# Bounds from the two-particle reduced Hamiltonian: 5 electrons in 4 orbitals of the isocyanato radical

The isocyanato radical (CNO, SMILES [N]=C=O). Bond lengths in Å: N–C 1.20; C–O 1.16. We keep 5 electrons in 4 localized ROHF/cc-pVDZ orbitals of the doublet, and freeze the other 16. Filled in the mean field: 1 = sp(N), 2 = π(C–O). Half filled: 3 = p(N) − p(O). Empty: 4 = π*(N–C–O).

H = Σ h_pq E_pq + ½ Σ (pq|rs) (E_pq E_rs − δ_qr E_ps), where E_pq = a†_p↑ a_q↑ + a†_p↓ a_q↓. It is defined by these rounded integrals, in units of 10 millihartree, with h_pq = h_qp and (pq|rs) = (qp|rs) = (rs|pq). Any others are zero.
h11 = −245, h22 = −202, h33 = −217, h44 = −168, h23 = −13, h24 = 2, h34 = −14
(11|11) = 76, (11|22) = 24, (11|33) = 54, (11|44) = 39, (22|22) = 59, (22|33) = 34, (22|44) = 48, (33|33) = 55, (33|44) = 45, (44|44) = 53
(13|13) = 7, (14|14) = 3, (23|23) = 7, (24|24) = 11, (34|34) = 11
(11|23) = 8, (11|24) = −1, (11|34) = 16, (22|23) = −9, (22|24) = 6, (22|34) = −11, (33|23) = 6, (33|24) = −1, (33|34) = 10, (44|23) = 1, (44|24) = −4, (44|34) = −3
(12|13) = 1, (12|14) = 1, (13|14) = 4, (23|24) = −7, (23|34) = 5, (24|34) = −1

Proved bounds are rounded outwards, and the gaps between them come from the printed numbers. Means, estimates and other approximate numbers below are rounded one at a time, so a list of them can miss its exact total in the last digit, and one that shows as zero may just be small. The bounds and gains that are used to compare choices come from unrounded coefficients, so a proof with rounded ones can differ from them. Choices that are combined are tuned again together, so their gains do not simply add.

The aim is to bound the lowest energy E of 5 electrons from below, with a proof that diagonalizes only a two-particle matrix.

## A trial state

H is small enough to diagonalize numerically, so we use the ground state and its energy to choose a short trial state, allowing up to nine configurations and 36 determinants in all. For an upper bound, mix these configurations, where |22↑0⟩ means a†_1↑ a†_1↓ a†_2↑ a†_2↓ a†_3↑ acting on the vacuum, and so on:
φ1 = |22↑0⟩
φ2 = |20↑2⟩
φ3 = |2↑↑↓⟩ − |2↑↓↑⟩
φ4 = |202↑⟩
φ5 = |2↑20⟩
φ6 = |022↑⟩
The determinant |22↑0⟩ has the energy −2·245 − 2·202 − 217 + 76 + 59 + 4·24 + 2·54 + 2·34 − 7 − 7 = −718. By the Slater–Condon rules, the lower triangle of ⟨φi|H + 718|φj⟩ is
φ1: 0
φ2: 11, 134
φ3: −9, 16, 140
φ4: 7, −21, −11, 113
φ5: 1, 1, 33, −8, 34
φ6: −4, 0, 1, 0, −1, 112
Take ψ = 50 φ1 − 5 φ2 + 5 φ3 − 4 φ4 − 6 φ5 + 2 φ6. Then ⟨ψ|H + 718|ψ⟩ = −7330 and ⟨ψ|ψ⟩ = 2631, so E ≤ −718 − 7330/2631 ≤ −720.78.

## Putting every pair in the lowest pair state

Each of N particles belongs to N − 1 pairs, so H is the sum over all pairs of M/(N − 1), where M = h(1) + h(2) + (N − 1) v(1, 2) is Coleman's reduced Hamiltonian for two particles, and v is the repulsion. If M's lowest eigenvalue is m, then M − m is a sum of projectors on pair states, each of which contributes the square of an operator that removes a pair. There are N(N − 1)/2 pairs, so E ≥ N m/2.

Write s12 for the singlet pair state of orbitals 1 and 2, t12 for their triplets, and so on. The diagonal of M is 2 h_pp + (N − 1)(pp|pp) for s_pp, and h_pp + h_qq + (N − 1)((pp|qq) ± (pq|pq)) for s_pq and t_pq. All eigenvalues below include the off-diagonal elements too, and were bounded in exact arithmetic.

With N = 5 electrons, the diagonal is
s11 −186, s12 −351, s13 −218, s14 −245, s22 −168, s23 −255, s24 −134, s33 −214, s34 −161, s44 −124
t12 −351, t13 −274, t14 −269, t23 −311, t24 −222, t34 −249
Its lowest singlet and triplet eigenvalues are at least −355.87 and −355.81, so E ≥ −2.5·355.87 = −889.675.

The same can be done with the 3 holes. The completely filled state has the energy −523. Holes repel each other as electrons do, and their one-particle matrix is minus the Fock matrix of that state, h′_pq = −h_pq − Σ_r (2 (pq|rr) − (pr|rq)):
h′11 = −55, h′22 = −51, h′33 = −79, h′44 = −124, h′23 = −2, h′24 = 6, h′34 = −6

With N = 3 holes, the diagonal is
s11 42, s12 −58, s13 −12, s14 −95, s22 16, s23 −48, s24 −57, s33 −48, s34 −91, s44 −142
t12 −58, t13 −40, t14 −107, t23 −76, t24 −101, t34 −135
Its lowest singlet and triplet eigenvalues are at least −155.74 and −135.97, so E ≥ −523 − 1.5·155.74 = −756.61.

Holes do better, so go on with holes. The bound is still about 35.8 below the upper bound.

## Limits on how the pairs can be distributed

From now on let s12 and t12 also stand for the mean numbers of hole pairs in those states, and n1 for the mean number of holes in orbital 1. Counting pairs gives 2 n1 = 2 s11 + Σ_q (s1q + t1q), over q ≠ 1. The bound lets all 3 pairs sit in one state, which fermions can't do. None of these quantities can be negative:
- 1.5 − Σ s, summed over all singlet states, which is half the excess of the total spin squared over its least value.
- 1 − n_p + s_pp, 2 − n_p − n_q + 2 s_pq and 6 − 3 n_p − 3 n_q + 2 t_pq, from squaring the operators that add a pair of holes (the D condition).
- n_p − 2 s_pp, n_p + s_pq − t_pq and 3 n_p − 3 s_pq − t_pq, from squaring the operators that flip a spin in p, or move a particle from p to q without or with a spin matrix (the G condition).
Subtracting any positive multiples of them from H only lowers it, and changes only the diagonal of M and a constant. Subtracting x s_pq or x t_pq lowers that element by 2x, and subtracting x n_p lowers each element by x for each of its particles in p.

Optimizing all 45 quantities together shows that they could raise the bound to about −737.37 (computed, not proved), and we look for a short proof that comes close to that. We add a few quantities at a time, and stop when the rest would close little of the gap to the upper bound.

## Round 1

The bound so far would be reached by about these numbers of pairs, after sharing out any under 0.1 among the rest:
s33 = 0.19, s34 = 0.26, s44 = 2.55
They imply n ≈ (0.00, 0.00, 0.32, 2.68), against (0.00, 0.06, 0.98, 1.95) in ψ. That puts more than two holes in orbital 4. By itself a quantity can help only if it is negative for these numbers, and it can be used most heavily if it is nearly zero in ψ. Each table has a selection of the quantities not yet subtracted. Of those that are clearly negative, it has up to seven that are most negative compared with their effect on M, and any with Σ s. Of those that are clearly positive, it has the one that is smallest in ψ. The last column is what each quantity would add alone, with the best multiples (computed, not proved).

| quantity | for these numbers | in ψ | gain |
| --- | --- | --- | --- |
| 1.5 − Σ s | −1.50 | 0.00 | 14.8 |
| 1 − n4 + s44 | 0.87 | 0.01 | 0.0 |
| n4 − 2 s44 | −2.42 | 0.03 | 17.5 |
| 2 − n1 − n4 + 2 s14 | −0.68 | 0.04 | 7.8 |
| 6 − 3 n1 − 3 n4 + 2 t14 | −2.04 | 0.13 | 10.7 |
| 2 − n2 − n4 + 2 s24 | −0.68 | 0.01 | 5.3 |
| 6 − 3 n2 − 3 n4 + 2 t24 | −2.04 | 0.03 | 12.5 |
| 6 − 3 n3 − 3 n4 + 2 t34 | −3.00 | 0.05 | 14.5 |

Optimizing these together, and leaving out those that add little, leads us to subtract
8.2(n4 − 2 s44)

This leaves the constant 0 to pay, and the diagonal of M becomes
s11 42, s12 −58, s13 −12, s14 −103.2, s22 16, s23 −48, s24 −65.2, s33 −48, s34 −99.2, s44 −125.6
t12 −58, t13 −40, t14 −115.2, t23 −76, t24 −109.2, t34 −143.2
Its lowest singlet and triplet eigenvalues are at least −144.12 and −144.06, so E ≥ −523 − 1.5·144.12 = −739.18.

## Where the slack is

As we saw, all the quantities together give about −737.37. They only change the diagonal of M. The full D, Q and G conditions, whose squares also mix different orbitals, would give about −721.14 with the same limit on the spin (both computed, not proved).

The lower bound is at most 18.40 below the upper bound. Evaluating each nonnegative part in ψ shows where that slack lies.

| part | slack |
| --- | --- |
| 8.2(n4 − 2 s44) | 0.22 |
| the pairs above the lowest eigenvalue of M | 18.18 |

## Result

So −739.18 ≤ E ≤ −720.78 is proved for this Hamiltonian. The window is 18.40 wide (about 184 millihartree). Diagonalizing in floating point gives E ≈ −720.91, which isn't part of the proof.

# The same method for two C–H σ bonds and one lone pair of cyclobutanone

Cyclobutanone (C₄H₆O, SMILES O=C1CCC1, with its heavy atoms numbered from the left). Bond lengths in Å: C4–H8, C4–H9 1.09. We keep 6 electrons in 5 localized RHF/6-31G orbitals, and freeze the other 32. Filled in the mean field: 1 = σ(C4–H8), 2 = σ(C4–H9), 3 = p(O). Empty: 4 = σ*(C4–H8), 5 = σ*(C4–H9).

H = Σ h_pq E_pq + ½ Σ (pq|rs) (E_pq E_rs − δ_qr E_ps), where E_pq = a†_p↑ a_q↑ + a†_p↓ a_q↓. It is defined by these rounded integrals, in units of 10 millihartree, with h_pq = h_qp and (pq|rs) = (qp|rs) = (rs|pq). Any others are zero.
h11 = −245, h22 = −245, h33 = −181, h44 = −158, h55 = −158, h12 = −14, h14 = −20, h15 = −5, h24 = −5, h25 = −20, h45 = −3
(11|11) = 69, (11|22) = 41, (11|33) = 14, (11|44) = 64, (11|55) = 42, (22|22) = 69, (22|33) = 14, (22|44) = 42, (22|55) = 64, (33|33) = 74, (33|44) = 14, (33|55) = 14, (44|44) = 64, (44|55) = 43, (55|55) = 64
(12|12) = 2, (14|14) = 16, (15|15) = 2, (24|24) = 2, (25|25) = 16, (45|45) = 2
(11|12) = 2, (11|15) = 1, (11|24) = 3, (11|25) = 10, (11|45) = 1, (22|12) = 2, (22|14) = 10, (22|15) = 3, (22|24) = 1, (22|45) = 1, (33|14) = 1, (33|25) = 1, (33|45) = −1, (44|12) = 1, (44|14) = −1, (44|24) = 2, (44|25) = 10, (55|12) = 1, (55|14) = 10, (55|15) = 2, (55|25) = −1
(12|14) = 1, (12|15) = 2, (12|24) = 2, (12|25) = 1, (12|45) = 2, (14|25) = 4, (14|45) = −1, (15|24) = 2, (15|45) = 2, (24|45) = 2, (25|45) = −1

The aim is to bound the lowest energy E of 6 electrons from below, with a proof that diagonalizes only a two-particle matrix.

## A trial state

H is small enough to diagonalize numerically, so we use the ground state and its energy to choose a short trial state, allowing up to nine configurations and 36 determinants in all. For an upper bound, mix these configurations, where |↑↓2↑↓⟩ means a†_1↑ a†_2↓ a†_3↑ a†_3↓ a†_4↑ a†_5↓ acting on the vacuum, and so on:
φ1 = |22200⟩
φ2 = |20202⟩ + |02220⟩
φ3 = |↑↓2↑↓⟩ − |↑↓2↓↑⟩ − |↓↑2↑↓⟩ + |↓↑2↓↑⟩
The determinant |22200⟩ has the energy −2·245 − 2·245 − 2·181 + 69 + 69 + 74 + 4·41 + 4·14 + 4·14 − 2·2 = −858. By the Slater–Condon rules, the lower triangle of ⟨φi|H + 858|φj⟩ is
φ1: 0
φ2: 32, 346
φ3: −12, 0, 632
Take ψ = 50 φ1 − 5 φ2 + φ3. Then ⟨ψ|H + 858|ψ⟩ = −7918 and ⟨ψ|ψ⟩ = 2554, so E ≤ −858 − 7918/2554 ≤ −861.10.

## Putting every pair in the lowest pair state

All eigenvalues below include the off-diagonal elements too, and were bounded in exact arithmetic.

With N = 6 electrons, the diagonal is
s11 −145, s12 −275, s13 −356, s14 −3, s15 −183, s22 −145, s23 −356, s24 −183, s25 −3, s33 8, s34 −269, s35 −269, s44 4, s45 −91, s55 4
t12 −295, t13 −356, t14 −163, t15 −203, t23 −356, t24 −203, t25 −163, t34 −269, t35 −269, t45 −111
Its lowest singlet and triplet eigenvalues are at least −374.12 and −374.12, so E ≥ −3·374.12 = −1122.36.

The same can be done with the 4 holes. The completely filled state has the energy −306. Holes repel each other as electrons do, and their one-particle matrix is minus the Fock matrix of that state, h′_pq = −h_pq − Σ_r (2 (pq|rr) − (pr|rq)):
h′11 = −126, h′22 = −126, h′33 = −5, h′44 = −212, h′55 = −212, h′12 = 6, h′14 = −17, h′15 = −4, h′24 = −4, h′25 = −17, h′45 = 1

With N = 4 holes, the diagonal is
s11 −45, s12 −123, s13 −89, s14 −98, s15 −206, s22 −45, s23 −89, s24 −206, s25 −98, s33 212, s34 −175, s35 −175, s44 −232, s45 −289, s55 −232
t12 −135, t13 −89, t14 −194, t15 −218, t23 −89, t24 −218, t25 −194, t34 −175, t35 −175, t45 −301
Its lowest singlet and triplet eigenvalues are at least −297.37 and −302.27, so E ≥ −306 − 2·302.27 = −910.54.

Holes do better, so go on with holes. The bound is still about 49.4 below the upper bound.

## Limits on how the pairs can be distributed

From now on let s12 and t12 also stand for the mean numbers of hole pairs in those states, and n1 for the mean number of holes in orbital 1. Counting pairs gives 3 n1 = 2 s11 + Σ_q (s1q + t1q), over q ≠ 1. The bound lets all 6 pairs sit in one state, which fermions can't do. None of these quantities can be negative:
- 3 − Σ s, summed over all singlet states, which is half the excess of the total spin squared over its least value.
- 1 − n_p + s_pp, 2 − n_p − n_q + 2 s_pq and 6 − 3 n_p − 3 n_q + 2 t_pq, from squaring the operators that add a pair of holes (the D condition).
- n_p − 2 s_pp, n_p + s_pq − t_pq and 3 n_p − 3 s_pq − t_pq, from squaring the operators that flip a spin in p, or move a particle from p to q without or with a spin matrix (the G condition).
Subtracting x s_pq or x t_pq lowers that element by 3x, and subtracting x n_p lowers each element by x for each of its particles in p.

Optimizing all 71 quantities together shows that they could raise the bound to about −875.96 (computed, not proved), and we look for a short proof that comes close to that.

## Round 1

The bound so far would be reached by about these numbers of pairs, after sharing out any under 0.1 among the rest:
t45 = 6
They imply n ≈ (0.00, 0.00, 0.00, 2.00, 2.00), against (0.02, 0.02, 0.00, 1.98, 1.98) in ψ. The last column is what each quantity would add alone, with the best multiples (computed, not proved).

| quantity | for these numbers | in ψ | gain |
| --- | --- | --- | --- |
| 3 − Σ s | 3.00 | 0.00 | 0.0 |
| 1 − n4 + s44 | −1.00 | 0.01 | 26.9 |
| 1 − n5 + s55 | −1.00 | 0.01 | 26.9 |
| 2 − n4 − n5 + 2 s45 | −2.00 | 0.00 | 1.7 |
| n4 + s45 − t45 | −4.00 | 0.02 | 3.4 |
| n5 + s45 − t45 | −4.00 | 0.02 | 3.4 |

Optimizing these together, and leaving out those that add little, leads us to subtract
16.5(1 − n4 + s44) + 15.7(1 − n5 + s55) + 0.6(n5 + s45 − t45)

This leaves the constant 32.2 to pay, and the diagonal of M becomes
s11 −45, s12 −123, s13 −89, s14 −81.5, s15 −190.9, s22 −45, s23 −89, s24 −189.5, s25 −82.9, s33 212, s34 −158.5, s35 −159.9, s44 −248.5, s45 −259.2, s55 −248.9
t12 −135, t13 −89, t14 −177.5, t15 −202.9, t23 −89, t24 −201.5, t25 −178.9, t34 −158.5, t35 −159.9, t45 −267.6
Its lowest singlet and triplet eigenvalues are at least −269.09 and −269.15, so E ≥ −306 − 2·269.15 − 32.2 = −876.5.

## Where the slack is

As we saw, all the quantities together give about −875.96. They only change the diagonal of M. The full D, Q and G conditions, whose squares also mix different orbitals, would give about −861.39 with the same limit on the spin (both computed, not proved).

The lower bound is at most 15.40 below the upper bound.

| part | slack |
| --- | --- |
| 16.5(1 − n4 + s44) | 0.16 |
| 15.7(1 − n5 + s55) | 0.15 |
| 0.6(n5 + s45 − t45) | 0.01 |
| the pairs above the lowest eigenvalue of M | 15.07 |
| rounding of the total and of the rows above | 0.01 |

## Result

So −876.50 ≤ E ≤ −861.10 is proved for this Hamiltonian. The window is 15.40 wide (about 154 millihartree). Diagonalizing in floating point gives E ≈ −861.27, which isn't part of the proof.

# The same method for 8 electrons in 6 orbitals of diazomethane

Diazomethane (CH₂N₂, SMILES C=[N+]=[N-], with its heavy atoms numbered from the left). Bond lengths in Å: C–N2 1.25; N2–N3 1.13. We keep 8 electrons in 6 localized RHF/6-31G* orbitals, and freeze the other 14. Filled in the mean field: 1 = σ(C–N2), 2 = sp(N3), 3 = π(N2–N3), 4 = π(C–N2). Empty: 5 = π*(C–N2–N3), 6 = σ*(C–N2). Only the repulsion integrals that round to at least 20 millihartree in size are kept, and the mean field of the others is included in h.

H = Σ h_pq E_pq + ½ Σ (pq|rs) (E_pq E_rs − δ_qr E_ps), where E_pq = a†_p↑ a_q↑ + a†_p↓ a_q↓. It is defined by these rounded integrals, in units of 10 millihartree, with h_pq = h_qp and (pq|rs) = (qp|rs) = (rs|pq). Any others are zero.
h11 = −432, h22 = −353, h33 = −349, h44 = −314, h55 = −307, h66 = −268, h12 = 3, h16 = 29, h26 = 3, h34 = −32, h35 = −1, h45 = 43
(11|11) = 85, (11|22) = 27, (11|33) = 37, (11|44) = 57, (11|55) = 53, (11|66) = 73, (22|22) = 76, (22|33) = 55, (22|44) = 24, (22|55) = 39, (22|66) = 24, (33|33) = 58, (33|44) = 33, (33|55) = 45, (33|66) = 34, (44|44) = 50, (44|55) = 46, (44|66) = 55, (55|55) = 50, (55|66) = 51, (66|66) = 72
(14|14) = 7, (15|15) = 3, (16|16) = 16, (23|23) = 7, (25|25) = 4, (34|34) = 3, (35|35) = 12, (45|45) = 12, (46|46) = 4, (56|56) = 4
(11|16) = −8, (11|34) = 5, (11|35) = −11, (11|45) = −6, (22|16) = −4, (22|26) = −3, (22|35) = 16, (22|45) = −8, (33|16) = −6, (33|34) = 3, (33|35) = 9, (33|45) = −10, (44|34) = 2, (44|35) = −9, (55|16) = −6, (55|34) = 4, (55|35) = −3, (55|45) = −6, (66|16) = −2, (66|34) = 2, (66|35) = −11
(14|15) = −2, (14|36) = −2, (14|56) = 5, (15|46) = 2, (15|56) = −2, (16|34) = −5, (16|45) = 10, (23|25) = 5, (34|35) = −2, (34|45) = −6

The aim is to bound the lowest energy E of 8 electrons from below, with a proof that diagonalizes only a two-particle matrix.

## A trial state

H is small enough to diagonalize numerically, so we use the ground state and its energy to choose a short trial state, allowing up to nine configurations and 36 determinants in all. For an upper bound, mix these configurations, where |22↑↓20⟩ means a†_1↑ a†_1↓ a†_2↑ a†_2↓ a†_3↑ a†_4↓ a†_5↑ a†_5↓ acting on the vacuum, and so on:
φ1 = |222200⟩
φ2 = |222020⟩
φ3 = |↑22↑↓↓⟩ − 2|↑22↓↑↓⟩ + |↑22↓↓↑⟩ + |↓22↑↑↓⟩ − 2|↓22↑↓↑⟩ + |↓22↓↑↑⟩
φ4 = |220220⟩
φ5 = |022202⟩
φ6 = |22↑↓20⟩ − |22↓↑20⟩
φ7 = |222002⟩
φ8 = |202220⟩
φ9 = |22↑2↓0⟩ − |22↓2↑0⟩
The determinant |222200⟩ has the energy −2·432 − 2·353 − 2·349 − 2·314 + 85 + 76 + 58 + 50 + 4·27 + 4·37 + 4·57 + 4·55 + 4·24 + 4·33 − 2·7 − 2·7 − 2·3 = −1729. By the Slater–Condon rules, the lower triangle of ⟨φi|H + 1729|φj⟩ is
φ1: 0
φ2: 12, 88
φ3: 60, 30, 2382
φ4: 12, 3, 0, 110
φ5: 16, 0, 30, 0, 289
φ6: 0, −22, 0, −24, 0, 162
φ7: 4, 4, −30, 0, 7, 0, 170
φ8: 4, 0, 0, 7, 0, 0, 0, 178
φ9: 2, 12, 30, −22, 0, −10, 0, −10, 116
Take ψ = 100 φ1 − 12 φ2 − 2 φ3 − 11 φ4 − 5 φ5 − 3 φ6 − 2 φ7 − 2 φ8 − 2 φ9. Then ⟨ψ|H + 1729|ψ⟩ = −53439 and ⟨ψ|ψ⟩ = 10372, so E ≤ −1729 − 53439/10372 ≤ −1734.15.

## Putting every pair in the lowest pair state

All eigenvalues below include the off-diagonal elements too, and were bounded in exact arithmetic.

With N = 8 electrons, the diagonal is
s11 −269, s12 −596, s13 −522, s14 −298, s15 −347, s16 −77, s22 −174, s23 −268, s24 −499, s25 −359, s26 −453, s33 −292, s34 −411, s35 −257, s36 −379, s44 −278, s45 −215, s46 −169, s55 −264, s56 −190, s66 −32
t12 −596, t13 −522, t14 −396, t15 −389, t16 −301, t23 −366, t24 −499, t25 −415, t26 −453, t34 −453, t35 −425, t36 −379, t45 −383, t46 −225, t56 −246
Its lowest singlet and triplet eigenvalues are at least −596.15 and −596.04, so E ≥ −4·596.15 = −2384.6.

The same can be done with the 4 holes. The completely filled state has the energy −1187. Holes repel each other as electrons do, and their one-particle matrix is minus the Fock matrix of that state, h′_pq = −h_pq − Σ_r (2 (pq|rr) − (pr|rq)):
h′11 = −121, h′22 = −50, h′33 = −95, h′44 = −140, h′55 = −176, h′66 = −254, h′12 = −3, h′16 = 11, h′34 = 5, h′35 = 24, h′45 = 7

With N = 4 holes, the diagonal is
s11 13, s12 −90, s13 −105, s14 −69, s15 −129, s16 −108, s22 128, s23 41, s24 −118, s25 −97, s26 −232, s33 −16, s34 −127, s35 −100, s36 −247, s44 −130, s45 −142, s46 −217, s55 −202, s56 −265, s66 −292
t12 −90, t13 −105, t14 −111, t15 −147, t16 −204, t23 −1, t24 −118, t25 −121, t26 −232, t34 −145, t35 −172, t36 −247, t45 −214, t46 −241, t56 −289
Its lowest singlet and triplet eigenvalues are at least −301.3 and −294.39, so E ≥ −1187 − 2·301.3 = −1789.6.

Holes do better, so go on with holes. The bound is still about 55.5 below the upper bound.

## Limits on how the pairs can be distributed

From now on let s12 and t12 also stand for the mean numbers of hole pairs in those states, and n1 for the mean number of holes in orbital 1. Counting pairs gives 3 n1 = 2 s11 + Σ_q (s1q + t1q), over q ≠ 1. None of these quantities can be negative:
- 3 − Σ s, summed over all singlet states, which is half the excess of the total spin squared over its least value.
- 1 − n_p + s_pp, 2 − n_p − n_q + 2 s_pq and 6 − 3 n_p − 3 n_q + 2 t_pq, from squaring the operators that add a pair of holes (the D condition).
- n_p − 2 s_pp, n_p + s_pq − t_pq and 3 n_p − 3 s_pq − t_pq, from squaring the operators that flip a spin in p, or move a particle from p to q without or with a spin matrix (the G condition).
Subtracting x s_pq or x t_pq lowers that element by 3x, and subtracting x n_p lowers each element by x for each of its particles in p.

Optimizing all 103 quantities together shows that they could raise the bound to about −1753.95 (computed, not proved), and we look for a short proof that comes close to that.

## Round 1

The bound so far would be reached by about these numbers of pairs, after sharing out any under 0.1 among the rest:
s11 = 0.13, s66 = 5.87
They imply n ≈ (0.09, 0.00, 0.00, 0.00, 0.00, 3.91), against (0.01, 0.00, 0.03, 0.03, 1.94, 1.99) in ψ. That puts more than two holes in orbital 6. The last column is what each quantity would add alone, with the best multiples (computed, not proved).

| quantity | for these numbers | in ψ | gain |
| --- | --- | --- | --- |
| 3 − Σ s | −3.00 | 0.00 | 6.9 |
| n6 − 2 s66 | −7.83 | 0.00 | 11.0 |
| n1 + s15 − t15 | 0.09 | 0.00 | 0.0 |
| 6 − 3 n1 − 3 n6 + 2 t16 | −6.00 | 0.00 | 13.8 |
| 6 − 3 n2 − 3 n6 + 2 t26 | −5.74 | 0.03 | 13.6 |
| 6 − 3 n3 − 3 n6 + 2 t36 | −5.74 | 0.03 | 13.1 |
| 6 − 3 n4 − 3 n6 + 2 t46 | −5.74 | 0.02 | 13.4 |
| 6 − 3 n5 − 3 n6 + 2 t56 | −5.74 | 0.00 | 6.9 |

Optimizing these together, and leaving out those that add little, leads us to subtract
2.4(6 − 3 n1 − 3 n6 + 2 t16)

This leaves the constant 14.4 to pay, and the diagonal of M becomes
s11 27.4, s12 −82.8, s13 −97.8, s14 −61.8, s15 −121.8, s16 −93.6, s22 128, s23 41, s24 −118, s25 −97, s26 −224.8, s33 −16, s34 −127, s35 −100, s36 −239.8, s44 −130, s45 −142, s46 −209.8, s55 −202, s56 −257.8, s66 −277.6
t12 −82.8, t13 −97.8, t14 −103.8, t15 −139.8, t16 −204, t23 −1, t24 −118, t25 −121, t26 −224.8, t34 −145, t35 −172, t36 −239.8, t45 −214, t46 −233.8, t56 −281.8
Its lowest singlet and triplet eigenvalues are at least −287.11 and −287.19, so E ≥ −1187 − 2·287.19 − 14.4 = −1775.78.

## Round 2

The bound so far would be reached by about these numbers of pairs, after sharing out any under 0.1 among the rest:
t36 = 0.21, t46 = 0.13, t56 = 5.66
They imply n ≈ (0.00, 0.00, 0.07, 0.04, 1.89, 2.00).

| quantity | for these numbers | in ψ | gain |
| --- | --- | --- | --- |
| 3 − Σ s | 3.00 | 0.00 | 0.0 |
| 1 − n5 + s55 | −0.89 | 0.03 | 13.7 |
| 1 − n6 + s66 | −1.00 | 0.00 | 14.9 |
| n3 + s36 − t36 | −0.14 | 0.00 | 1.0 |
| n4 + s46 − t46 | −0.09 | 0.00 | 0.4 |
| 2 − n5 − n6 + 2 s56 | −1.89 | 0.01 | 6.2 |
| n5 + s56 − t56 | −3.77 | 0.01 | 12.5 |
| n6 + s56 − t56 | −3.66 | 0.06 | 11.9 |

Optimizing these together with the ones subtracted earlier, and leaving out those that add little, leads us to subtract, in all,
9.2(1 − n6 + s66) + 12.4(6 − 3 n1 − 3 n6 + 2 t16) + 3.3(n5 + s56 − t56)

This leaves the constant 83.6 to pay, and the diagonal of M becomes
s11 87.4, s12 −52.8, s13 −67.8, s14 −31.8, s15 −95.1, s16 −24.4, s22 128, s23 41, s24 −118, s25 −100.3, s26 −185.6, s33 −16, s34 −127, s35 −103.3, s36 −200.6, s44 −130, s45 −145.3, s46 −170.6, s55 −208.6, s56 −231.8, s66 −226.8
t12 −52.8, t13 −67.8, t14 −73.8, t15 −113.1, t16 −194.8, t23 −1, t24 −118, t25 −124.3, t26 −185.6, t34 −145, t35 −175.3, t36 −200.6, t45 −217.3, t46 −194.6, t56 −236
Its lowest singlet and triplet eigenvalues are at least −242.02 and −242.01, so E ≥ −1187 − 2·242.02 − 83.6 = −1754.64.

## Where the slack is

As we saw, all the quantities together give about −1753.95. They only change the diagonal of M. The full D, Q and G conditions, whose squares also mix different orbitals, would give about −1734.56 with the same limit on the spin (both computed, not proved).

The lower bound is at most 20.49 below the upper bound.

| part | slack |
| --- | --- |
| 9.2(1 − n6 + s66) | 0.03 |
| 12.4(6 − 3 n1 − 3 n6 + 2 t16) | 0.06 |
| 3.3(n5 + s56 − t56) | 0.04 |
| the pairs above the lowest eigenvalue of M | 20.36 |

## Result

So −1754.64 ≤ E ≤ −1734.15 is proved for this Hamiltonian. The window is 20.49 wide (about 205 millihartree). Diagonalizing in floating point gives E ≈ −1734.37, which isn't part of the proof.